Weighted clusters for the spin-1/2 Heisenberg model in a field on a bond-depleted square lattice, J = (1, 0.8), h = 2

Spins 1/2 sit on an infinite square lattice with 1/5 of its bonds removed. Its 2D cell has five sites (A, B1 to B4), and B1(0,1) is B1 shifted by (0,1) cells. Each cell's eight bonds form two symmetry classes:
class 1, J₁ = 1: A–B1(0,1), A–B2, A–B3(1,0), A–B4(1,1) (making four-arm stars)
class 2, J₂ = 0.8: B1–B2, B1–B4, B2–B3, B3–B4 (making squares)
H = Σ J Sᵢ·Sⱼ − h Σ Sᶻᵢ counts each bond once, with h = 2 and ħ = 1. Bound the ground-state energy per site, e.

Bounds are rounded outwards (lower ones down, upper ones up), and the levels in the term-by-term sum down; a tiny safety margin can shift even round values. Unless stated otherwise, gaps and percentages come from the printed numbers.

Let c₁, c₂ be the means of ⟨S·S⟩ over each class and m(A), m(B) those of ⟨Sᶻ⟩ over each letter's sites. Then e = 0.8 c₁ + 0.64 c₂ − 0.4 m(A) − 1.6 m(B). Let each bond take the field 0.5 |J| from an A site and (10/13)|J| from a B site. One bond splits by its total Sᶻ, with levels −0.25 ± √(0.5² + (7/52)²), −5/13, 23/26 in class 1; −0.6, 0.2, −27/65, 53/65 in class 2. Term by term, e ≥ −(4/5) × 0.7679 − (4/5) × 0.6 > −1.0944.

Any state bounds e from above. These repeat a unit along the given cell vectors, perhaps with commuting or disjoint gates on top, so that interval arithmetic can evaluate them on the infinite lattice.
optimized unit | repeated by | e ≤
ten unentangled spins | (1,1) (1,−1) | −0.7219
ten spins with 16 commuting gates exp(−iθSᶻSᶻ), one a bond, in local axes | (1,1) (1,−1) | −0.7690
one 10-site cluster | (1,1) (1,−1) | −0.7815
one 16-site and one 4-site cluster joined by four 4-site gates | (2,0) (0,2) | −0.7848

For Anderson's cluster bound, spread one cell's total couplings, 4 for c₁, 3.2 for c₂, −2 for m(A) and −8 for m(B), over the matching terms in a cluster, to make an operator W. Averaged over its symmetry copies, ⟨W⟩ = 5e in the ground state, so e ≥ λ/5 for its lowest eigenvalue λ. The weights can be tuned, and other terms added with weights that cancel over equivalent places, since neither changes that average. These are six of 50 clusters tried with tuned weights, each the best trade-off of bound and simplicity in its size range, except V, picked as a weaker contrast:
I, a class-1 bond with three of its five neighbours: A, B1(0,1), B2, B4(0,1), B3(1,0)
II, a class-1 bond with its five neighbours: A, B1(0,1), B2, B4(0,1), B4(1,1), B2(0,1), B3(1,0)
III, A with its four neighbours and four further sites: A, B2, B1(0,1), B3(1,0), B4(1,1), B1, B2(1,0), B4(0,1), B3(1,1)
IV, A with its four neighbours and six further sites: A, B1(0,1), B2, B3(1,0), B4(1,1), B1, B2(1,0), B3(1,1), B4(0,1), B1(1,1), B3
V, a class-2 square with its four neighbours and four further sites: B1, B2, B3, B4, A, A(−1,0), A(0,−1), A(−1,−1), B1(−1,0), B2(0,−1), B3(1,0), B4(0,1)
VI, a hexagon with its eight neighbours: A, B2, B1, A(0,−1), B4(1,0), B3(1,0), B4, B2(1,0), B3, B1(1,0), B2(0,−1), B4(1,1), B1(0,1), B3(1,−1)

The table has certified lower bounds on e, with the number of free weights in brackets. The gap is from a row's best bound to the best trial state's energy, relative to that energy's magnitude, 0.7848.
cluster | sites | bonds by class | equal weights | tuned weights | added pair terms | added three-site terms | gap | seconds
I | 5 | 3+1 | −0.9913 | −0.8508 (5) | −0.8504 (11) | −0.8504 (16) | 8.4% | 0.3
II | 7 | 4+2 | −0.9565 | −0.8171 (9) | −0.8151 (25) | −0.8145 (54) | 3.8% | 0.8
III | 9 | 4+4 | −0.8435 | −0.8134 (1) | none free | none free | 3.6% | 0.6
IV | 11 | 4+6 | −0.9039 | −0.8089 (7) | −0.8069 (31) | −0.8052 (125) | 2.6% | 8
V | 12 | 8+4 | −0.9033 | −0.8291 (2) | −0.8289 (6) | −0.8289 (14) | 5.6% | 3
VI | 14 | 8+8 | −0.8489 | −0.8020 (11) | −0.7995 (57) | not run | 1.9% | 26
On VI, tuned weights close 73% of the gap from −0.8489 and added pair terms 3.9%. The 11 sites of IV beat the 12 of V by 0.0237.

Number the sites of VI from 1 to 14. Each row's terms share its weight evenly.
for | terms | equal weight | mean in a ground state of that W | tuned weight
c₁ | 1–2, 4–5 | 1 | −0.370 | 1.4
c₁ | 1–6, 3–4 | 1 | −0.370 | 1.4
c₁ | 1–12, 4–11 | 1 | −0.152 | 0.6
c₁ | 1–13, 4–14 | 1 | −0.152 | 0.6
c₂ | 2–3, 5–6 | 0.8 | −0.246 | 1.9
c₂ | 2–9, 5–10 | 0.8 | −0.174 | 0.7
c₂ | 3–7, 6–8 | 0.8 | −0.174 | 0.7
c₂ | 7–9, 8–10 | 0.8 | −0.032 | −0.1
m(A) | 1, 4 | −2 | 0.051 | −2
m(B) | 2, 5 | −4/3 | 0.175 | −3.3
m(B) | 3, 6 | −4/3 | 0.175 | −3.3
m(B) | 7, 8 | −4/3 | 0.353 | −0.4
m(B) | 9, 10 | −4/3 | 0.353 | −0.4
m(B) | 11, 12 | −4/3 | 0.446 | −0.3
m(B) | 13, 14 | −4/3 | 0.446 | −0.3
Equal weights let m(B) be 0.175 on site 2 but 0.446 on the equivalent site 11. Tuning gives these two terms the weights −1.7 and −0.15, and both means become 0.367 in a mixture of the tuned W's lowest states. For total Sᶻ = 3, 4, 5, 6, 7, W's lowest levels are −3.9958, −4.0099, −4.0111, −3.6915, −3.2000, and no other sector goes below the least of them. With these rounded weights, interval Cholesky factorization proves W ≥ −4.0112, so e ≥ −0.8023. The table's −0.8020 comes from a separate certificate, with the weights tuned to seven decimals.

That optimum still tells apart operators that the lattice makes equivalent. Added terms equalize the sets (a), (b) and (c) in turn, each the best of up to four tried, using five of the 46 further free weights.
set | added terms | mean just before its turn | weight
(a) | SˣSˣ + SʸSʸ on 3–12, 6–11 | −0.078 | 0.23
(a) | SˣSˣ + SʸSʸ on 7–14, 8–13 | −0.101 | −0.23
(b) | SˣSˣ + SʸSʸ on 2–14, 5–13 | −0.076 | 0.23
(b) | SˣSˣ + SʸSʸ on 9–12, 10–11 | −0.096 | −0.23
(c) | SˣSˣ + SʸSʸ on 2–6, 3–5 | 0.107 | −0.42
(c) | SˣSˣ + SʸSʸ on 2–13, 5–14 | 0.111 | 0.07
(c) | SˣSˣ + SʸSʸ on 3–11, 6–12 | 0.111 | 0.07
(c) | SˣSˣ + SʸSʸ on 11–14, 12–13 | 0.120 | 0.28
The 15 earlier weights are now 1.41, 1.41, 0.59, 0.59, 1.64, 0.8, 0.81, −0.05, −2, −3.41, −3.41, −0.44, −0.44, −0.15, −0.15. With this rounding, W ≥ −4.0020, so e ≥ −0.8004, a gain of 0.0019. With unrounded weights, the three steps bring 41%, 33% and 26% of the gain. The table's −0.7995 comes from a separate certificate, with all 57 free weights tuned to seven decimals.

The best lower bound is the table's entry for VI with added pair terms, whose certificate isn't printed. So −0.7995 ≤ e ≤ −0.7848, which is 0.0629 to 0.0776 below the unentangled state's −0.7219. Diagonalizing 10 sites with periods (1,1) (1,−1) gives an uncertified −0.8075, which the lower bound rules out for the infinite lattice.
uncertified mean | optimum of cluster VI | best trial state | difference × coefficient in e
c₁ | −0.3067 | −0.3108 | −0.0033
c₂ | 0.0469 | 0.0702 | 0.0149
m(A) | −0.0480 | −0.0697 | 0.0087
m(B) | 0.3770 | 0.3806 | −0.0058
The last column adds up to 0.0145, which differs from cluster VI's gap of 0.0147 owing to rounding.

Retuning cluster IV, without added terms, at other values of h gives these bounds, beside its uncertified means:
h | e ≥ | c₁ | c₂ | m(A) | m(B)
0.5 | −0.5679 | −0.34 | −0.41 | 0.01 | 0.07
1 | −0.6155 | −0.33 | −0.36 | 0.02 | 0.15
1.5 | −0.6906 | −0.31 | −0.22 | 0.02 | 0.24
2.5 | −0.9616 | −0.22 | 0.08 | 0.04 | 0.40
3 | −1.1458 | −0.06 | 0.10 | 0.23 | 0.43
4 | −1.6401 | 0.25 | 0.25 | 0.50 | 0.50
Used as a trial state at another h, the original ground state has energy e + (−0.2 m(A) − 0.8 m(B))(h − 2), which can't be below that row's bound. Since e ≤ −0.7848, h = 2.5 gives 0.2 m(A) + 0.8 m(B) ≤ (−0.9616 + 0.7848)/(−0.5) ≤ 0.354 and h = 1.5 gives 0.2 m(A) + 0.8 m(B) ≥ (−0.6906 + 0.7848)/0.5 ≥ 0.188.